The first gap of the optical superlattice 0.5 cos 2x − 1.5 cos 4x + cos 6x + 1.5 cos 8x

An atom on the infinite line has H = −d²/dx² + V with V = 0.5 cos 2x − 1.5 cos 4x + cos 6x + 1.5 cos 8x, of period π, in recoil units. Bound the gap between bands 1 and 2.

Bounds are rounded outwards (lower ones down, upper ones up). Percentages, and bounds on the gap for this V, come from the printed numbers.

V is even, so by Floquet theory gap n lies between the levels aₙ and bₙ that grow out of cos nx and sin nx. Here they are a₁ and b₁, of antiperiod π. Subdividing the period proves V ≥ v = −1.95, against −4.5 from the amplitudes alone.

a₁ is the lowest level among cos x, cos 3x, cos 5x, …, where
V cos x = 0.25 cos x − 0.5 cos 3x − 0.25 cos 5x + 1.25 cos 7x + 0.75 cos 9x
V cos 3x = −0.5 cos x + 0.5 cos 3x + cos 5x − 0.75 cos 7x + 0.5 cos 9x + 0.75 cos 11x
V cos 5x = −0.25 cos x + cos 3x + 0.25 cos 7x − 0.75 cos 9x + 0.5 cos 11x + 0.75 cos 13x
Twice the mean of f(H − E)g, for f and g up to cos 5x, is the matrix

  [1.25 − E, −0.5, −0.25]
  [−0.5, 9.5 − E, 1]
  [−0.25, 1, 25 − E]

At E = 1.219 its pivots in Gaussian elimination (exact in sign) are 0.0310, 0.216 and −20.7. As one is negative, min–max gives a₁ < 1.219. On the omitted waves H − E ≥ q² + v − E, where q ≥ 7 is the wave number. So the Schur complement is at least the matrix minus Σ uuᵀ/(q² + v − E), with u each wave's column of couplings. For the lower bound take E = 1.178:

omitted | u | denominator
cos 7x | (1.25, −0.75, 0.25) | 49 − 1.95 − 1.178 = 45.872
cos 9x | (0.75, 0.5, −0.75) | 81 − 1.95 − 1.178 = 77.872
cos 11x | (0, 0.75, 0.5) | 121 − 1.95 − 1.178 = 117.872
cos 13x | (0, 0, 0.75) | 169 − 1.95 − 1.178 = 165.872

The entries that change are
(1, 1): 0.072 − 1.5625/45.872 − 0.5625/77.872 ≈ 0.0307144
(1, 2): −0.5 + 0.9375/45.872 − 0.375/77.872 ≈ −0.4843783
(1, 3): −0.25 − 0.3125/45.872 + 0.5625/77.872 ≈ −0.2495890
(2, 2): 8.322 − 0.5625/45.872 − 0.25/77.872 − 0.5625/117.872 ≈ 8.3017551
(2, 3): 1 + 0.1875/45.872 + 0.375/77.872 − 0.375/117.872 ≈ 1.0057216
(3, 3): 23.822 − 0.0625/45.872 − 0.5625/77.872 − 0.25/117.872 − 0.5625/165.872 ≈ 23.8079020

The pivots become 0.0307, 0.663 and 8.83. As none is negative, a₁ ≥ 1.178.

b₁ is the lowest level among sin x, sin 3x, sin 5x, …, where
V sin x = −0.25 sin x + sin 3x − 1.25 sin 5x − 0.25 sin 7x + 0.75 sin 9x
V sin 3x = sin x − 0.5 sin 3x − 0.5 sin 5x − 0.75 sin 7x + 0.5 sin 9x + 0.75 sin 11x
V sin 5x = −1.25 sin x − 0.5 sin 3x + 0.25 sin 7x − 0.75 sin 9x + 0.5 sin 11x + 0.75 sin 13x
Up to sin 5x the matrix is

  [0.75 − E, 1, −1.25]
  [1, 8.5 − E, −0.5]
  [−1.25, −0.5, 25 − E]

At E = 0.567 its pivots are 0.183, 2.47 and −0.340. As one is negative, b₁ < 0.567. For the lower bound take E = 0.56:

omitted | u | denominator
sin 7x | (−0.25, −0.75, 0.25) | 49 − 1.95 − 0.56 = 46.49
sin 9x | (0.75, 0.5, −0.75) | 81 − 1.95 − 0.56 = 78.49
sin 11x | (0, 0.75, 0.5) | 121 − 1.95 − 0.56 = 118.49
sin 13x | (0, 0, 0.75) | 169 − 1.95 − 0.56 = 166.49

The entries that change are
(1, 1): 0.19 − 0.0625/46.49 − 0.5625/78.49 ≈ 0.181489
(1, 2): 1 − 0.1875/46.49 − 0.375/78.49 ≈ 0.991189
(1, 3): −1.25 + 0.0625/46.49 + 0.5625/78.49 ≈ −1.241489
(2, 2): 7.94 − 0.5625/46.49 − 0.25/78.49 − 0.5625/118.49 ≈ 7.919968
(2, 3): −0.5 + 0.1875/46.49 + 0.375/78.49 − 0.375/118.49 ≈ −0.494354
(3, 3): 24.44 − 0.0625/46.49 − 0.5625/78.49 − 0.25/118.49 − 0.5625/166.49 ≈ 24.426001

The pivots become 0.181, 2.51 and 0.170. As none is negative, b₁ ≥ 0.56.

So 0.611 ≤ a₁ − b₁ ≤ 0.659. With other numbers of waves in each sector:

waves | b₁ | a₁ | uncertainty/gap | time
1 | [0.51, 0.76] | [1.163, 1.251] | 55% | 3 ms
2 | [0.554, 0.624] | [1.178, 1.220] | 18% | 2 ms
3 | [0.5603, 0.5663] | [1.178, 1.219] | 7.6% | 2 ms
4 | [0.5603, 0.5658] | [1.1803, 1.1879] | 2.1% | 3 ms
5 | [0.560520, 0.560575] | [1.180493, 1.180531] | 0.015% | 2 ms
6 | [0.560521, 0.560533] | [1.1804945, 1.1804972] | 0.0024% | 3 ms
7 | [0.56052148, 0.56052163] | [1.1804945, 1.1804972] | 0.00046% | 3 ms

The gap therefore lies in [0.61997287, 0.61997572].

A band's Wannier function is centred on x = 0 if its two edges have the same parity, and on π/2 otherwise (Kohn, Zak). Certified with up to 24 waves, and rounded outwards:

band | bottom | top | centre
1 | a₀ ≥ −0.15 | b₁ ≤ 0.57 | π/2
2 | a₁ ≥ 1.18 | a₂ ≤ 3.25 | 0
3 | b₂ ≥ 4.66 | b₃ ≤ 8.58 | 0

Changing one amplitude:

amplitude of cos 8x | a₁ − b₁
−1.5 | [0.708, 0.709]
0 | [0.663, 0.664]
0.75 | [0.641, 0.642]
1.5 | [0.619, 0.620]
3 | [0.576, 0.577]
4.5 | [0.534, 0.535]